Intermediate Hamiltonians for the Hellmann pseudopotential

In the continuum in three dimensions, H = −½∇² + V(r) in atomic units, with V(r) = −1/r + 2e^(−2r)/r. Bound the lowest level E with ℓ = 0 and with ℓ = 1, by splitting off a solvable Coulomb Hamiltonian H₀ and projecting the rest on N functions. Errors, in brackets, are relative to the binding energy.

Bounds are rounded outwards (lower ones down, upper ones up), and the Sturmians' κ and Z in the safe direction. Errors come from the printed numbers.

Write H = H₀ + W with W > 0. By Cauchy–Schwarz, W ≥ Σ|i⟩(B⁻¹)ᵢⱼ⟨j| for any N functions, where Bᵢⱼ = ⟨i|1/W|j⟩. Bazley takes H₀'s lowest eigenstates, so the levels are bounded below by those of an N×N matrix, but capped at the first level of H₀ that is left out. Ritz's upper bound uses ⟨i|W|j⟩ in place of B⁻¹. Integrals and eigenvalues are enclosed in interval arithmetic, and errors are measured from the middle of a validated node count's interval. The tables give that matrix's lowest eigenvalue, the cap, and the resulting bounds.

For ℓ = 0, −0.28203462 < E < −0.28203461, and the next level is between −0.09300 and −0.09299. The base potential −1.05/r leaves W = 0.05/r + 2e^(−2r)/r. H₀'s levels begin −0.55125, −441/3200 and −49/800, and its first two reduced radial functions are r e^(−21r/20) and (1 − 21r/40)r e^(−21r/40). In the first, ⟨1/W⟩ ≈ 14.04822, whose inverse 0.0711834 replaces ⟨W⟩ = 405741/672400 ≈ 0.603422. For N = 2, with normalized functions, B ≈ [[14.04822, −12.59127], [−12.59127, 112.9073]] and B⁻¹ ≈ [[0.0790885, 0.00881985], [0.00881985, 0.00984040]].
N | matrix's lowest | cap | lower | Ritz | lower, next level
1 | −0.4801 | −441/3200 | −0.481 (71%) | 0.053 (119%) | −0.1379 (48%)
2 | −0.4724 | −49/800 | −0.473 (68%) | −0.206 (27%) | −0.1278 (37%)
3 | −0.4701 | −441/12800 | −0.471 (67%) | −0.213 (24%) | −0.1271 (37%)
4 | −0.4691 | −0.02205 | −0.470 (67%) | −0.215 (24%) | −0.1268 (36%)
6 | −0.4684 | −9/800 | −0.469 (66%) | −0.217 (23%) | −0.1267 (36%)

The deeper base −5.2/r, tuned for N = 6, has the levels −13.52, −3.38 and −338/225. In its lowest state, ⟨1/W⟩ ≈ 0.0558107, whose inverse 17.9177 replaces ⟨W⟩ = 700466/24025 ≈ 29.1557. For N = 2, with normalized functions, B ≈ [[0.0558107, −0.0244390], [−0.0244390, 0.262871]] and B⁻¹ ≈ [[18.6781, 1.73650], [1.73650, 3.96559]].
N | matrix's lowest | cap | lower | Ritz | lower, next level
1 | 4.398 | −3.38 | −3.38 (1100%) | 15.7 (5670%) | −3.38 (3530%)
2 | 0.0009 | −338/225 | −1.51 (435%) | 0.237 (184%) | −1.51 (1520%)
3 | −0.27388 | −0.845 | −0.845 (200%) | −0.260 (7.8%) | −0.845 (809%)
4 | −0.28462 | −0.5408 | −0.541 (92%) | −0.2799 (0.76%) | −0.541 (482%)
6 | −0.28469 | −338/1225 | −0.2847 (0.95%) | −0.2802 (0.65%) | −0.276 (197%)
The cap sets the lower bound on E at N = 1, 2, 3 and 4.

Bound Coulomb states are not complete, but the Sturmians Sₙ, which are r e^(−κr) times Laguerre polynomials orthonormal in the weight 1/r, are. With a base −Z/r, they make H₀ + ½κ² diagonal, with entries κ(n + 1) − Z for n = 0, 1, …. Projecting W on Sₙ/r then proves E ≥ −½κ² if that diagonal plus B⁻¹ is positive, and no omitted entry is negative. Any Z ≥ 1 keeps W positive, and Z is taken about as large as the omitted entries allow. The Ritz column uses its own κ, at which −½κ² is its result. For N = 1, κ = 0.7581 and Z = 1.51 give the entries −0.7519 and 0.0062, and B⁻¹ ≈ 0.751971 lifts the first to 0.000071. For N = 2, κ = 0.75174 and Z = 2.2 give the entries −1.44826, −0.69652 and 0.05522. Then B ≈ [[0.6722335, −0.1144698], [−0.1144698, 0.7174540]], and the sum [[0.0808625, 0.243972], [0.243972, 0.736223]] has determinant 0.000010.
N | κ | Z | lower | Sturmian Ritz | time
1 | 0.7581 | 1.51 | −0.2874 (1.9%) | −0.227 (20%) | 50 ms
2 | 0.75174 | 2.2 | −0.28256 (0.19%) | −0.2775 (1.6%) | 0.1 s
3 | 0.75109 | 3 | −0.282069 (0.012%) | −0.28146 (0.20%) | 0.2 s
4 | 0.751059 | 3.7 | −0.282045 (0.0037%) | −0.281975 (0.021%) | 0.3 s
6 | 0.7510493 | 5.2 | −0.2820376 (0.0011%) | −0.282024 (0.0038%) | 0.4 s
From below, two Sturmians beat the best result with six bound states.

For ℓ = 1, −0.12014359 < E < −0.12014358, and the next level is between −0.05397 and −0.05396. With the base −1.05/r, H₀'s levels begin −441/3200, −49/800 and −441/12800, and its first two reduced radial functions are r²e^(−21r/40) and (1 − 7r/40)r²e^(−7r/20). In the first, ⟨1/W⟩ ≈ 91.9118, whose inverse 0.0108800 replaces ⟨W⟩ ≈ 0.0204992. For N = 2, with normalized functions, B ≈ [[91.9118, −35.4078], [−35.4078, 237.207]] and B⁻¹ ≈ [[0.0115438, 0.00172314], [0.00172314, 0.00447294]].
N | matrix's lowest | cap | lower | Ritz | lower, next level
1 | −0.12693 | −49/800 | −0.1270 (5.7%) | −0.1173 (2.4%) | −0.0613 (14%)
2 | −0.12631 | −441/12800 | −0.1264 (5.2%) | −0.1181 (1.7%) | −0.0568 (5.3%)
3 | −0.12611 | −0.02205 | −0.1262 (5.0%) | −0.1183 (1.5%) | −0.0565 (4.7%)
4 | −0.12602 | −49/3200 | −0.1261 (5.0%) | −0.1184 (1.5%) | −0.0564 (4.5%)
6 | −0.12593 | −441/51200 | −0.1260 (4.9%) | −0.1185 (1.4%) | −0.0563 (4.3%)

The deeper base −3.9/r, tuned for N = 6, has the levels −1.90125, −0.845 and −0.4753125. In its lowest state, ⟨1/W⟩ ≈ 0.419252, whose inverse 2.38520 replaces ⟨W⟩ ≈ 3.19979. For N = 2, with normalized functions, B ≈ [[0.4192524, −0.1630906], [−0.1630906, 1.100122]] and B⁻¹ ≈ [[2.53117, 0.375240], [0.375240, 0.964619]].
N | matrix's lowest | cap | lower | Ritz | lower, next level
1 | 0.4839 | −0.845 | −0.845 (603%) | 1.30 (1180%) | −0.845 (1470%)
2 | −0.0790 | −0.4753125 | −0.476 (296%) | −0.055 (54%) | −0.476 (782%)
3 | −0.11863 | −0.3042 | −0.305 (154%) | −0.1170 (2.6%) | −0.305 (465%)
4 | −0.120246 | −0.21125 | −0.212 (76%) | −0.11998 (0.14%) | −0.212 (293%)
6 | −0.120255 | −0.118828 | −0.12026 (0.097%) | −0.12000 (0.12%) | −0.1189 (120%)
The cap sets the lower bound on E at N = 1, 2, 3 and 4.

With Sturmians, the entries are κ(n + 2) − Z. For N = 1, κ = 0.4914 and Z = 1.47 give the entries −0.4872 and 0.0042, and B⁻¹ ≈ 0.4873846 lifts the first to 0.00018. For N = 2, κ = 0.49054 and Z = 1.96 give the entries −0.97892, −0.48838 and 0.00216. Then B ≈ [[1.0208372, −0.026909039], [−0.026909039, 1.0046252]], and the sum [[0.00136025, 0.0262570], [0.0262570, 0.507719]] has determinant 1.2×10⁻⁶.
N | κ | Z | lower | Sturmian Ritz | time
1 | 0.4914 | 1.47 | −0.12074 (0.50%) | −0.11926 (0.74%) | 40 ms
2 | 0.49054 | 1.96 | −0.12032 (0.15%) | −0.11970 (0.37%) | 0.1 s
3 | 0.49034 | 2.4 | −0.120217 (0.061%) | −0.11991 (0.19%) | 0.2 s
4 | 0.490244 | 2.9 | −0.120170 (0.022%) | −0.12002 (0.10%) | 0.3 s
6 | 0.4901983 | 3.9 | −0.1201472 (0.0030%) | −0.120115 (0.024%) | 0.4 s
From below, three Sturmians beat the best result with six bound states.